The saturation field of the Hubbard model on the triangular lattice

Spin-½ electrons move on an infinite two-dimensional lattice. The bond vectors, in the lattice basis, are (1,0), (0,1), (1,1). Each site has six bonds.

  H = −Σ_bonds t T_ij + Σ_sites U d_i,

with T_ij = Σ_σ (c†_iσ c_jσ + h.c.), n_i = n_i↑ + n_i↓ and d_i = n_i↑ n_i↓. Here t = 1 and U = 2. There is n = 1 electron per site. A field adds −ω times the total Sᶻ. What is the least ω = ω_c at which the state with all spins up is a ground state?

Bounds are rounded outwards (lower ones down, upper ones up), and Lanczos's values of Δ up; a tiny safety margin can shift even round values. Percentages come from the printed bounds.

A lower bound on ω_c. The polarized state cannot hop, and is an eigenstate of H with energy 0 per site. If one flipped spin changes H by Δ, a dilute gas of them wins for ω < −Δ. Apply S⁻_i, summed over the cells R with phase exp(ik·R) at k = (0, π). Lanczos's recursion from this state has the diagonal elements 0, 2, 2, 2, 2 and squared couplings 16, 20, 15.2, 1636/95. Two vectors give Δ = 1 − √(1 + 16) ≤ −3.1231, and further ones −4.5589, −5.1263 and −5.4312.
A larger basis has every configuration, up to translation, that H reaches in a few steps from a flip within one site. With 127 of them, the lowest Δ is about 0.000 at k = (0, 0), −3.569 at (0, π/2), −5.802 at (0, π), −2.034 at (π/3, −π/3), −4.777 at (2π/3, −2π/3), −6.750 at (2π/3, 2π/3) and −6.175 at (π, π/2). At k = (2π/3, 2π/3) the proved bounds are:
steps | configurations | ω_c is at least
1 | 7 | 4.2090
2 | 19 | 5.6654
3 | 37 | 6.2351
4 | 61 | 6.5084
6 | 127 | 6.7502
9 | 271 | 6.8792
12 | 469 | 6.9296
The flip can also fall apart. A hole at k = (2π/3, 2π/3) changes H by at most −2.9999, and a distant down electron at k = (0, 0) by at most −4.0000, so ω_c ≥ 6.9999, which is better.

An upper bound. Spread the terms of one cell of H − ωSᶻ − μ Σ n_i over equivalent places in a cluster operator h. The whole is then a positive sum of symmetric copies of h, so if all spins up is lowest in each, it is an exact ground state. The table has the least ω for which this was proved, with each type of term's total shared equally and with the shares optimized. Sites are named by position, so 10 is the site at (1,0).
row | sites | bonds | equal weights | optimized | excess over 6.9999 | seconds
(a) | 00 01 | 1 | 11.042 | 11.042 | 58% | <0.1
(b) | 00 01 11 | 3 | 7.745 | 7.745 | 11% | <0.1
(c) | 00 01 10 11 | 5 | 8.434 | 7.575 | 8.2% | 0.1
(d) | 00 01 02 11 12 | 7 | 8.212 | 7.471 | 6.7% | 0.3
(e) | 00 01 02 11 12 22 | 9 | 8.179 | 7.399 | 5.7% | 0.7
(f) | 00 01 10 11 12 21 | 9 | 8.483 | 7.401 | 5.7% | 0.6
(g) | 00 01 10 11 12 21 22 | 12 | 8.161 | 7.346 | 4.9% | 2

Row (a), with sites numbered from 1 as listed, has bonds 12. At ω = 11.05 and μ = 0.484, take
  h = −3 T_12 + 2(d_1 + d_2)/2 − 0.484(n_1 + n_2)/2 − 11.05(Sᶻ_1 + Sᶻ_2)/2.
All spins up has −6.009. With Sᶻ lower by ½, 1, 3/2, … the lowest levels exceed that by about 0.005, 0.004, 5.53, 11.05. So ω_c ≤ 11.05. The table's 11.042 has a separate certificate, not shown, with less rounded coefficients.

Row (b) has bonds 12 13 23. At ω = 7.75 and μ = −0.133, take
  h = −3(T_12 + T_13 + T_23)/3 + 2(d_1 + d_2 + d_3)/3 + 0.133(n_1 + n_2 + n_3)/3 − 7.75(Sᶻ_1 + Sᶻ_2 + Sᶻ_3)/3.
All spins up has −3.742. The levels exceed that by about 0.003, 0.002, 0.04, 2.59, 5.17, 7.75. So ω_c ≤ 7.75. The table's 7.745 has a separate certificate.

Row (d) has bonds 12 14 23 24 25 35 45. At ω = 7.48 and μ = −0.304, take
  h = −0.586(T_12 + T_23)/2 − 0.583(T_14 + T_35)/2 − 1.414(T_24 + T_25)/2 − 0.417 T_45 + 0.259(d_1 + d_3)/2 + 0.759 d_2 + 0.982(d_4 + d_5)/2 + 0.084(n_1 + n_3)/2 + 0.081 n_2 + 0.139(n_4 + n_5)/2 − 1.445(Sᶻ_1 + Sᶻ_3)/2 − 2.498 Sᶻ_2 − 3.537(Sᶻ_4 + Sᶻ_5)/2.
All spins up has −3.436. The levels exceed that by about 0.006, 0.002, 0.003, 0.23, 0.60, 1.16, 1.86, 3.41, 5.45, 7.48. So ω_c ≤ 7.48. The table's 7.471 has a separate certificate.

Row (e) has bonds 12 14 23 24 25 35 45 46 56. At ω = 7.4 and μ = −0.322, take
  h = −1.453(T_12 + T_14 + T_23 + T_35 + T_46 + T_56)/6 − 1.547(T_24 + T_25 + T_45)/3 + 0.35(d_1 + d_3 + d_6)/3 + 1.65(d_2 + d_4 + d_5)/3 + 0.099(n_1 + n_3 + n_6)/3 + 0.223(n_2 + n_4 + n_5)/3 − 1.781(Sᶻ_1 + Sᶻ_3 + Sᶻ_6)/3 − 5.619(Sᶻ_2 + Sᶻ_4 + Sᶻ_5)/3.
All spins up has −3.378. The levels exceed that by about 0.002, 0.0003, 0.002, 0.11, 0.44, 0.77, 1.22, 1.67, 2.40, 4.12, 5.83, 7.40. So ω_c ≤ 7.4. The table's 7.399 has a separate certificate.

Row (g) is best, and equal weights reach only 7.745. Result: 6.9999 ≤ ω_c ≤ 7.346. So no larger complex can lie more than 0.3461 per flip below the best of the trial states. The upper bound comes from row (g), by a separate certificate that is not shown.